The anatomy of a DQG certificate for methyl vinyl ketone (C₄H₆O) with its C1–C2–C3–C4 dihedral at 90°, (6e, 6o)

The model geometry is Cs, with these bond lengths in Å: C1–C2 1.33; C2–C3 1.48; C3–C4 1.51; C3–O 1.21; C1–H1 1.08; C1–H2 1.08; C2–H3 1.08; C4–H4 1.09; C4–H5, C4–H6 1.09. Angles: C3–C2–C1 121°, C4–C3–C2 114°, O–C3–C2 123°, H3–C2–C1 122°, H1–C1–C2 120°, H2–C1–C2 123°, H4–C4–C3 110°, H5–C4–C3 110°. Dihedrals: H5–C4–C3–C2 59°, C4–C3–C2–C1 180°, O–C3–C2–C1 0°, C3–C2–C1–H1 0°, H2–C1–C2–C3 180°, H4–C4–C3–C2 180°, H3–C2–C1–H1 180°. From there the two halves turn rigidly about C2–C3, until the dihedral C1–C2–C3–C4 is 90°. H is the Coulomb Hamiltonian of 6 electrons in the 6 natural orbitals of a singlet CASSCF/6-31G solution, with 16 inner orbitals kept full. This finite model is defined by its integrals in double precision, and its lower bounds say nothing about the continuum.

Orbitals (main atomic weights):
1: σ(C2–C3); C2 2p 33%, C3 2s 29%, C3 2p 20%
2: σ(C3–C4); C3 2p 42%, C4 2p 36%
3: π(C3–O); O 2p 62%, C3 2p 37%
4: π*(C3–O); C3 2p 58%, O 2p 37%
5: σ*(C2–C3, C3–C4); C3 2s 33%, C4 2p 28%, C3 2p 14%
6: σ*(C2–C3); C3 2p 43%, C2 2p 22%, C2 2s 13%

The determinant Φ with occupations |222000⟩ lies at −229.6926 hartree. E is H's lowest singlet eigenvalue, in millihartree (mEh) from there, and −E will be called the correlation energy. Which spin and symmetry blocks of the D, Q and G conditions carry the lower bound, and which squares hold its slack?

Energy bounds are rounded outwards (lower ones down, upper ones up). The gaps and percentages that follow come from the printed numbers, except the channels' shares in Φ and Ψ, which are rounded to add up to 100%.

⟨H⟩ is linear in the one- and two-electron density matrices (the moments), so its minimum under conditions that every state obeys is a lower bound, here certified in interval arithmetic. The minimizing moments are called the optimum. With annihilators a, occupations n = a†a and their total N, ⟨B†B⟩ ≥ 0 for any linear combination B of monomials aa (D), a†a† (Q) or a†a (G). For aaa (T1) or a†aa (T2), the three-electron terms cancel in ⟨B†B + BB†⟩ ≥ 0. T2′ is ⟨B†B + CC†⟩ ≥ 0, where C is of type a†aa and B adds single annihilators to it. The moments are spin-invariant, and obey the sum rules ⟨X(N − 6)⟩ = ⟨XS_z⟩ = 0 for X = 1 or a†a. So the 6 electrons form 6 singlet and 9 triplet pairs, as do the 6 holes. The singlet operators are P(p,q) = (a_p↑a_q↓ + a_q↑a_p↓)/√2, P(p,p) = a_p↑a_p↓ and C(p,q) = (a†_p↑a_q↑ + a†_p↓a_q↓)/√2, and the triplets are represented by R(p,q) = a_p↑a_q↑ and M(p,q) = a†_p↑a_q↓. Each condition thus splits into a singlet and a triplet channel, which are matrices with a row for each operator.

Full CI (175 singlet functions) gives a state Ψ with the leading weights |222000⟩ 0.939, |220200⟩ 0.042, |202020⟩ 0.0033, |112011⟩ 0.0023, |202002⟩ 0.0018, |121110⟩ 0.0016 and occupations 1.984, 1.981, 1.911, 0.089, 0.019, 0.016. Ψ proves E ≤ −75.2352 and is numerically exact, so a lower bound's gap to that is its own slack. DQG gives E ≥ −80.61 in 0.2 s, a gap of 5.3748 mEh, or 7.1% of the correlation energy.

The multipliers found write H − L = Σ w B†B, with L the bound and w ≥ 0 in mEh, up to the sum rules and the spin average. So in Φ the squares add up to −L = 80.61 mEh. These are the largest, with the leading terms of each normalized B (all such details are uncertified).
block | terms of B that annihilate Φ | its other terms | w | ⟨B†B⟩ in Φ | product
G singlet | 0.57 C(1,5) + 0.56 C(2,6) + 0.41 C(1,6) + … | 0.08 C(6,2) + 0.07 C(5,1) + 0.07 C(3,3) − 0.06 C(2,2) − 0.05 C(4,3) + … | 1092 | 0.019 | 20.7
D singlet | 0.92 P(4,4) + 0.28 P(5,5) + … | 0.19 P(3,3) + 0.05 P(1,1) + … | 344 | 0.042 | 14.4
G triplet | 0.60 M(2,6) + 0.53 M(1,5) + 0.43 M(1,6) + … | −0.06 M(6,2) + 0.06 M(4,3) − 0.05 M(5,1) − 0.04 M(6,1) + 0.04 M(5,2) | 621 | 0.013 | 8.07
Q singlet | 0.78 P†(3,4) + 0.61 P†(3,3) + … | 0.14 P†(4,4) + … | 367 | 0.018 | 6.61
That is 62% of the sum.

In Ψ they add up to the gap, and the bound would be exact if every B annihilated Ψ. These are the largest there.
block | terms of B that annihilate Φ | its other terms | w | ⟨B†B⟩ in Ψ | product
G singlet | 0.73 C(4,5) − 0.36 C(3,1) + 0.30 C(1,4) + … | 0.02 C(4,1) + … | 253 | 0.0045 | 1.14
G triplet | 0.41 M(1,6) − 0.38 M(5,6) − 0.36 M(6,5) + … | −0.03 M(6,1) − 0.03 M(5,2) − 0.01 M(5,1) − 0.01 M(6,2) + … | 536 | 0.00083 | 0.445
G singlet | 0.56 C(3,5) − 0.54 C(1,4) + 0.47 C(1,3) + … | −0.05 C(4,1) + 0.02 C(4,2) + 0.02 C(5,3) + … | 164 | 0.0023 | 0.377
G singlet | 0.45 C(5,6) − 0.44 C(2,5) + 0.40 C(1,2) + … | 0.25 C(1,1) − 0.23 C(2,2) + … | 1175 | 0.00030 | 0.353
That is 43% of the sum.

Each channel's share of those two sums, over all its squares before rounding, and the bound without it:
channel | rows | in Φ | in Ψ | E ≥ without it | factor on the gap
D singlet | 21 | 21% | 8% | −82.87 | ×1.42
D triplet | 15 | < 1% | 3% | −80.68 | ×1.01
Q singlet | 21 | 14% | 8% | −82.87 | ×1.42
Q triplet | 15 | < 1% | 4% | −80.74 | ×1.02
G singlet | 36 | 40% | 56% | −173.6 | ×18.3
G triplet | 36 | 25% | 21% | −87.18 | ×2.22

Without the G singlet, the optimum violates G, for example on orbitals 1 [σ(C2–C3)], 3 [π(C3–O)], 4 [π*(C3–O)] and 5 [σ*(C2–C3, C3–C4)]. Take B₁ = a†₄↓a₃↓, B₂ = a†₃↑a₄↑ and B₃ = a†₁↑a₅↑.
rounded mean of | Ψ | optimum
B₁†B₁ = n₃↓(1−n₄↓) = n₃↓ − n₃↓n₄↓ | 0.955 | 0.954
B₂†B₂ = (1−n₃↑)n₄↑ = n₄↑ − n₃↑n₄↑ | 0.044 | 0.045
B₃†B₃ = (1−n₁↑)n₅↑ = n₅↑ − n₁↑n₅↑ | 0.004 | 0.033
B₁†B₂ = a†₃↓a₄↓a†₃↑a₄↑ = a†₃↑a†₃↓a₄↓a₄↑ | −0.202 | −0.208
B₁†B₃ = a†₃↓a₄↓a†₁↑a₅↑ = −a†₁↑a†₃↓a₅↑a₄↓ | 0.020 | 0.143
B₂†B₃ = a†₄↑a₃↑a†₁↑a₅↑ = −a†₁↑a†₄↑a₅↑a₃↑ | −0.006 | 0.002
For B = B₁ + 2B₂ − 2B₃, the last column gives ⟨B†B⟩ = 0.954 + 4×0.045 + 4×0.033 − 4×0.208 − 4×0.143 − 8×0.002 = −0.154, against 0.307 in Ψ.

Without the G triplet, the optimum violates G, for example on orbitals 1 [σ(C2–C3)], 3 [π(C3–O)], 4 [π*(C3–O)] and 5 [σ*(C2–C3, C3–C4)]. Take B₁ = a†₄↑a₃↓, B₂ = a†₃↑a₄↓ and B₃ = a†₁↑a₅↓.
rounded mean of | Ψ | optimum
B₁†B₁ = n₃↓(1−n₄↑) = n₃↓ − n₃↓n₄↑ | 0.954 | 0.955
B₂†B₂ = (1−n₃↑)n₄↓ = n₄↓ − n₃↑n₄↓ | 0.043 | 0.044
B₃†B₃ = (1−n₁↑)n₅↓ = n₅↓ − n₁↑n₅↓ | 0.003 | 0.009
B₁†B₂ = a†₃↓a₄↑a†₃↑a₄↓ = −a†₃↑a†₃↓a₄↓a₄↑ | 0.202 | 0.204
B₁†B₃ = a†₃↓a₄↑a†₁↑a₅↓ = −a†₁↑a†₃↓a₅↓a₄↑ | −0.020 | −0.056
B₂†B₃ = a†₄↓a₃↑a†₁↑a₅↓ = −a†₁↑a†₄↓a₅↓a₃↑ | −0.005 | −0.003
For B = B₁ − 4B₂ + 3B₃, the last column gives ⟨B†B⟩ = 0.955 + 16×0.044 + 9×0.009 − 8×0.204 − 6×0.056 + 24×0.003 = −0.156, against 0.053 in Ψ.

Without the D singlet, the optimum violates D, for example on orbitals 3 [π(C3–O)], 4 [π*(C3–O)] and 5 [σ*(C2–C3, C3–C4)]. Take B₁ = a₃↓a₃↑, B₂ = a₄↓a₄↑ and B₃ = a₅↓a₅↑.
rounded mean of | Ψ | optimum
B₁†B₁ = n₃↑n₃↓ | 0.954 | 0.952
B₂†B₂ = n₄↑n₄↓ | 0.043 | 0.047
B₃†B₃ = n₅↑n₅↓ | 0.006 | 0.005
B₁†B₂ = a†₃↑a†₃↓a₄↓a₄↑ | −0.202 | −0.208
B₁†B₃ = a†₃↑a†₃↓a₅↓a₅↑ | −0.004 | −0.014
B₂†B₃ = a†₄↑a†₄↓a₅↓a₅↑ | 0.002 | −0.007
For B = B₁ + 4B₂ + 3B₃, the last column gives ⟨B†B⟩ = 0.952 + 16×0.047 + 9×0.005 − 8×0.208 − 6×0.014 − 24×0.007 = −0.167, against 0.104 in Ψ.

Without the Q singlet, the optimum violates Q, for example on orbitals 1 [σ(C2–C3)], 3 [π(C3–O)] and 4 [π*(C3–O)]. Take B₁ = a†₄↑a†₄↓, B₂ = a†₃↑a†₃↓ and B₃ = a†₁↑a†₁↓.
rounded mean of | Ψ | optimum
B₁†B₁ = (1−n₄↑)(1−n₄↓) = 1 − n₄↑ − n₄↓ + n₄↑n₄↓ | 0.954 | 0.950
B₂†B₂ = (1−n₃↑)(1−n₃↓) = 1 − n₃↑ − n₃↓ + n₃↑n₃↓ | 0.043 | 0.040
B₃†B₃ = (1−n₁↑)(1−n₁↓) = 1 − n₁↑ − n₁↓ + n₁↑n₁↓ | 0.005 | 0.004
B₁†B₂ = a₄↓a₄↑a†₃↑a†₃↓ = a†₃↑a†₃↓a₄↓a₄↑ | −0.202 | −0.206
B₁†B₃ = a₄↓a₄↑a†₁↑a†₁↓ = a†₁↑a†₁↓a₄↓a₄↑ | −0.018 | −0.058
B₂†B₃ = a₃↓a₃↑a†₁↑a†₁↓ = a†₁↑a†₁↓a₃↓a₃↑ | 0.004 | −0.001
For B = B₁ + 3B₂ + 3B₃, the last column gives ⟨B†B⟩ = 0.950 + 9×0.040 + 9×0.004 − 6×0.206 − 6×0.058 − 18×0.001 = −0.256, against 0.138 in Ψ.

Adding three-index channels to DQG, one at a time:
added | rows | E ≥ | gap closed | seconds
T1 doublet | 70 | −75.878 | 88% | 0.4
T1 quartet | 20 | −79.70 | 17% | 0.2
T2′ doublet | 222 | −75.2887 | 99.0% | 1.2
T2′ quartet | 90 | −76.071 | 84% | 0.3
all four | 402 | −75.2876 | 99.0% | 1.5